Glauber dynamics of the Ising model with mixed couplings in a field on the rectangular lattice

Every site of the rectangular lattice (each site has 2 horizontal bonds and 2 vertical bonds) has a spin + or −. A configuration's weight has a factor 2 per horizontal bond with equal spins, 3/5 per vertical bond with equal spins and 3 per +. At rate 1 each site is redrawn given the rest. Bound the generator's least nonzero decay rate Δ, for all large periodic systems whose sides are multiples of 6 cells.

All bounds and ranges are rounded outwards (lower limits down, upper ones up). The percentage width comes from the printed bounds.

Dobrushin's bound. A one-site difference between two coupled copies heals at rate 1. It spreads to a neighbour no faster than its influence, the total variation by which it changes that neighbour's law. So Δ ≥ 1 − Σ influence. Throughout, outside neighbours are treated as independent, even if shared or adjacent, which only adds cases. A site's law, as one neighbour (the partner) changes, with one row for each value of its odds:
other neighbours | odds +:− without the partner | P(+) if the partner is +, − | influence
horizontal bond:
horizontal +, vertical ++ | 54:25 | 108/133, 27/52 | 2025/6916
horizontal +, vertical +− | 6:1 | 12/13, 3/4 | 9/52
horizontal +, vertical −− | 50:3 | 100/103, 25/28 | 225/2884
horizontal −, vertical ++ | 27:50 | 27/52, 27/127 | 2025/6604
horizontal −, vertical +− | 3:2 | 3/4, 3/7 | 9/28
horizontal −, vertical −− | 25:6 | 25/28, 25/37 | 225/1036
vertical bond:
horizontal ++, vertical + | 36:5 | 108/133, 12/13 | 192/1729
horizontal ++, vertical − | 20:1 | 12/13, 100/103 | 64/1339
horizontal +−, vertical + | 9:5 | 27/52, 3/4 | 3/13
horizontal +−, vertical − | 5:1 | 3/4, 25/28 | 1/7
horizontal −−, vertical + | 9:20 | 27/127, 3/7 | 192/889
horizontal −−, vertical − | 5:4 | 3/7, 25/37 | 64/259
Here 1 − (2·9/28 + 2·64/259) is about −0.14, so it fails.

Pairs. Minus the generator is a sum H of projectors hₓ = 1 − (conditional average over site x), which commute unless adjacent, so H² ≥ H + Σ{h,h′} over bonds. Also {h,h′} ≥ −c(h + h′), with c the two sites' maximal correlation given the rest. The largest distinct values:
bond | their odds without each other | joint weights | c²
horizontal | 3:2, 3:2 | [[9,3], [3,4]] | 27²/(12·7·12·7) = 81/784
vertical | 5:4, 5:4 | [[75,100], [100,48]] | 6400²/(175·148·175·148) = 4096/67081
So the largest c on each bond equals the largest influence, and this gains nothing on Dobrushin.

The coefficient of h may depend on the other sites, which h leaves alone. An exact check shows {h,h′} + ah + a′h′ ≥ 0 with these a, listed by the site's odds without its partner, for partner +, −:
vertical bond: 36:5 → 0.103, 0.214; 20:1 → 0.046, 0.113; 9:5 → 0.178, 0.342; 9:20 → 0.124, 0.251; 5:1 → 0.123, 0.284; 5:4 → 0.175, 0.346
horizontal bond: 54:25 → 0.363, 0.201; 6:1 → 0.336, 0.086; 50:3 → 0.353, −0.008; 27:50 → 0.375, 0.342; 25:6 → 0.371, 0.12; 3:2 → 0.38, 0.253
Over its bonds, a site's a add up, for example, to 2·0.103 + 2·0.363 = 0.932 amid horizontal ++, vertical ++; 0.214 + 0.046 + 2·0.336 = 0.932 amid horizontal ++, vertical +−; 2·0.178 + 0.201 + 0.375 = 0.932 amid horizontal +−, vertical ++; 0.342 + 0.123 + 0.086 + 0.38 = 0.931 amid horizontal +−, vertical +−; 2·0.124 + 2·0.342 = 0.932 amid horizontal −−, vertical ++; 0.251 + 0.175 + 2·0.253 = 0.932 amid horizontal −−, vertical +−; 2·0.346 + 2·0.12 = 0.932 amid horizontal −−, vertical −−. The largest possible sum is 0.932, so Δ ≥ 0.068.

Clusters. A semidefinite program shares the products in H² among the bonds and the connected sets of k sites, so that each set's Σb{h,h′} + Σah is ≥ 0 for every boundary. Then Δ ≥ 1 − Σa, summed over the sets that contain a site.
k | shapes | boundary cases | Δ ≥ (each a constant) | Δ ≥ (each a depends on the neighbours) | unknowns in the latter | seconds
2 | 2 | 42 | fails (≈ −0.14) | 0.0703 | 24 | 0.02
3 | 3 | 312 | fails (≈ −0.091) | 0.116 | 113 | 0.3
4 | 9 | 2428 | fails (≈ −0.035) | 0.144 | 359 | 27
Without the positive products of non-neighbours, k = 4 gives 0.121.

Upper bound. Δ ≤ ⟨H²⟩/⟨H⟩ for any test function. Take Σεₓuₓ, with u = 1, −1 on +, − and ε changing sign across vertical bonds only. With dₓ = hₓuₓ, the ratio is 1 + 2Σ_bonds Re(ε*ε′)⟨dd′⟩/Σ_sites |ε|²⟨d²⟩. Each average lies between its extremes over all boundary conditions of a surrounding patch:
patch | ⟨d²⟩ | ⟨dd′⟩ horizontal | ⟨dd′⟩ vertical | Δ ≤
8 sites (0.01 s) | 0.33 to 0.785 | −0.234 to −0.049 | 0.032 to 0.133 | 0.794
10 sites (0.01 s) | 0.383 to 0.782 | −0.232 to −0.067 | 0.04 to 0.131 | 0.727
14 sites (0.02 s) | 0.413 to 0.759 | −0.226 to −0.092 | 0.053 to 0.121 | 0.618
20 sites (0.5 s) | 0.488 to 0.731 | −0.206 to −0.101 | 0.059 to 0.107 | 0.563
Per cell, the last is 1 + (−2·0.101 − 2·0.059)/(0.731). So 0.144 ≤ Δ ≤ 0.563, a width of 74% of the upper bound.